A static Holstein distortion of the Hubbard model on a chain with triangles, hexagons and four sites per cell at n = 1

Spin-½ electrons move on an infinite one-dimensional lattice with sites A, B, C and D in each cell. Each cell's bonds, with the far end's cell offset in brackets, are of three types:
  α: A–B, A–C, B–D, C–D
  β: A–D
  γ: B–B(1), C–C(1)
Coordination numbers are 3 for A and D, and 4 for B and C.

  H = −Σ_bonds t T_ij + Σ_sites U d_i,

with T_ij = Σ_σ (c†_iσ c_jσ + h.c.), n_i = n_i↑ + n_i↓ and d_i = n_i↑ n_i↓. Here t = 1 and U = 2. There is n = 1 electron per site, and e is the ground-state energy per site. A static distortion adds u n_i to H on A, and subtracts it on D, at an elastic cost Ku² per site, with |u| ≤ 4. For which K does the minimum of Φ = e(u) + Ku² provably lie at u ≠ 0, and where?

Bounds on e, Φ and |u| are rounded outwards (lower ones down, upper ones up), and the limits on K down. Gaps come from the printed numbers.

Lower bounds come from Anderson's argument. In a symmetry-averaged state equivalent terms have equal means, so one cell of H − μ Σ n_i has the same mean as any cluster operator h with the same total coefficient for each type of term. That mean is at least the lowest level of h over all particle numbers. The equivalent sites are A ~ D and B ~ C. At u ≠ 0 only the symmetries that keep the distortion count, so some types split. The coefficients are optimized on the sites A0 B0 D0 B1, and then on A0 B0 C0 D0 A1 B1 C1 D1, in 2 s a point. Sites are named by position, so B1 is site B of cell 1. Upper bounds are from matrix-product states of bond dimension up to 56. The gap between the two is given relative to the energy 0.998 that the undistorted trial state gains over uncorrelated sites, filled at random so as to minimize just the on-site terms. At u = 0 these have energy 0.

At u = 0, with sites numbered from 1 as listed, the coefficients on four sites, at μ = 1.09, round to
  h = −4(T_12 + T_23)/2 − T_13 − 2 T_24 + 4(d_1 + d_3)/2 + 2.78 d_2 + 1.22 d_4 − 2.18(n_1 + n_3)/2 − 2.35 n_2 + 0.17 n_4.
With 0, 1, 2, … electrons the lowest levels are about 0.00, −5.45, −10.07, −10.507, −10.525, −9.71, −7.99, −4.68, −0.72. The proved minimum gives e ≥ [−10.5255 + 1.09 × 4]/4 ≥ −1.542.

At u = 2, the coefficients on four sites, at μ = 0.61, round to
  h = −2 T_12 − T_13 − 2 T_23 − 2 T_24 + 2 d_1 + 3.57 d_2 + 0.43 d_4 + 2 d_3 + 1.39 n_1 − 2.61 n_3 − 1.93 n_2 + 0.71 n_4.
The levels are about 0.00, −5.29, −9.68, −10.165, −10.178, −8.48, −6.27, −1.99, 3.12. The proved minimum gives e ≥ [−10.1781 + 0.61 × 4]/4 ≥ −1.935.

The table's other lower bounds, including all those on 8 sites, come from separate certificates that are not shown. Unless stated otherwise, what follows uses the better lower bound in each row.
u | lower bound, 4 sites | lower bound, 8 sites | upper bound | gap
0 | −1.542 | −1.324 | −0.998 | 33%
0.25 | −1.549 | −1.330 | – | –
0.5 | −1.570 | −1.349 | −1.045 | 30%
1 | −1.652 | −1.432 | −1.129 | 30%
1.5 | −1.779 | −1.564 | −1.253 | 31%
2 | −1.935 | −1.727 | −1.405 | 32%
2.5 | −2.110 | −1.912 | −1.582 | 33%
3 | −2.299 | −2.113 | −1.775 | 34%
4 | −2.707 | −2.544 | – | –

The lattice distorts if some trial state has Φ below the lower bound at u = 0:
  u = 0.5: −1.045 is too high
  u = 1: −1.129 is too high
  u = 1.5: −1.253 is too high
  u = 2: (−1.324 + 1.405)/2² proves it for K < 0.020
  u = 2.5: (−1.324 + 1.582)/2.5² proves it for K < 0.041
  u = 3: (−1.324 + 1.775)/3² proves it for K < 0.050
So u ≠ 0 for every K < 0.050. The bound from four sites would reach K < 0.025. If the trial energy at u = 0 were exact, the limit would be 0.188.

A symmetry reverses u, and e is concave in u since H is linear in it. So between grid points e lies above the chords of the lower bounds. At K = 0.04 the best trial state has Φ ≤ −1.775 + 0.04 × 3² ≤ −1.415.
range of u | slope of the chord | Φ is at least | verdict
0 to 0.25 | −0.024 | −1.328 | excluded
0.25 to 0.5 | −0.076 | −1.339 | excluded
0.5 to 1 | −0.166 | −1.392 | excluded
1 to 1.5 | −0.264 | −1.474 | possible
1.5 to 2 | −0.326 | −1.567 | possible
2 to 2.5 | −0.37 | −1.662 | possible
2.5 to 3 | −0.402 | −1.753 | possible
3 to 4 | −0.431 | −1.904 | possible
Solving for the crossings, and rounding outwards, leaves 1.12 ≤ |u| ≤ 4.

At K = 0.028, u = 3 gives Φ ≤ −1.523, which leaves 1.59 ≤ |u| ≤ 4. At K = 0.08, u = 2 gives Φ ≤ −1.085, which leaves every u. At K = 0.3, u = 0 gives Φ ≤ −0.998, which leaves |u| ≤ 1.32.